Certified correlations of a spin-½ Heisenberg strip with three sites, two squares and one hexagon per cell

Each cell n ∈ ℤ has spins aₙ, bₙ and cₙ of length ½ (ħ = 1), and

H = Σₙ [aₙ·bₙ + aₙ·cₙ + cₙ·aₙ₊₂ + aₙ·bₙ₊₁ + bₙ·aₙ₊₁].

Bound the mean of O = aₙ·bₙ₊₁, averaged over n, in every ground state, and then other correlations.

Bounds are rounded outwards (lower ones down, upper ones up). Widths come from the printed bounds.

The spectrum of O runs from −0.75 to 0.25. A matrix-product state of bond dimension χ = 48 has energy at most U = −1.6801 per cell. A ground state of H is a trial state for H + tΣₙO, so if that operator's energy is at least L(t), then t⟨O⟩ ≥ L(t) − U.

For t = −1, that operator is the sum of the translates of

K = a₃·b₃ + a₃·c₃ + c₁·a₃ + b₂·a₃.

The cluster also holds a₂ and c₂, which this operator leaves free but the sectors count. The sectors of K begin at −1.5 for total spin ½, −1.5 for 3/2, −1.5 for 5/2 and 1 for 7/2. So ⟨O⟩ ≤ (−1.5 + 1.6801)/(−1) ≤ −0.180.

Averaged over translations, any state's density matrix on the consecutive sites a₁, b₁, c₁, a₂, b₂, c₂, a₃, b₃, c₃, a₄, b₄ (written a₁…b₄) has equal marginals on its first and last eight spins. Minimizing the energy over all such matrices, at round values of t picked with hindsight from the optimization below, gives:

t | L(t) | ⟨O⟩
−1 | −1.454 | ≤ −0.226
−0.5 | −1.566 | ≤ −0.228
−0.2 | −1.6512 | ≤ −0.144
0.5 | −1.904 | ≥ −0.448
1 | −2.128 | ≥ −0.448
2 | −2.666 | ≥ −0.493

With t optimized for each side, and shown rounded, the interval closes as follows. Each row rests on separate certificates, which are not printed. Widths are fractions of the operator's spectral range.

best cluster tried of each length, by L(0) | L(0) | best t (lower, upper) | ⟨O⟩ | width | time
c₁…b₃ | −2.139 | 9.0, −1.955 | −0.741 to 0.013 | 75% | 0.06 s
c₁…c₃ | −1.989 | 8.9, −1.117 | −0.741 to −0.206 | 54% | 0.1 s
b₁…c₃ | −1.920 | 4.7, −1.035 | −0.734 to −0.214 | 52% | 0.1 s
c₁…b₄ | −1.732 | 0.85, −0.81 | −0.463 to −0.219 | 24% | 0.2 s
c₁…c₄ | −1.721 | 0.74, −0.75 | −0.446 to −0.233 | 21% | 0.7 s
a₁…b₄ | −1.71601 | 0.71, −0.68 | −0.442 to −0.234 | 21% | 3 s

Without any U, a₁…b₄ allows −0.75 to 0.25; with U = −1.24999 (χ = 1), −0.679 to 0.046; with U = −1.46 (χ = 2), −0.603 to −0.058; with U = −1.631 (χ = 4), −0.496 to −0.177.

The same method bounds other means. The last two columns, from the density matrix that gives L(0) and from the trial state, are uncertified.

operator | spectral range | proved on a₁…b₄ | width | at L(0) | trial state
aₙ·bₙ | 1 | −0.438 to −0.203 | 24% | −0.324 | −0.328
aₙ·cₙ | 1 | −0.460 to −0.241 | 22% | −0.353 | −0.349
aₙ·bₙ₊₁ | 1 | −0.442 to −0.234 | 21% | −0.339 | −0.327
bₙ·cₙ | 1 | 0.163 to 0.248 | 8.5% | 0.228 | 0.219
cₙ·aₙ₊₁ | 1 | −0.296 to −0.088 | 21% | −0.195 | −0.190
cₙ·bₙ₊₁ | 1 | 0.198 to 0.25 | 5.2% | 0.240 | 0.241
aₙ·aₙ₊₁ | 1 | 0.110 to 0.245 | 14% | 0.199 | 0.187
bₙ·bₙ₊₁ | 1 | 0.172 to 0.25 | 7.8% | 0.234 | 0.231
cₙ·cₙ₊₁ | 1 | 0.092 to 0.25 | 16% | 0.221 | 0.203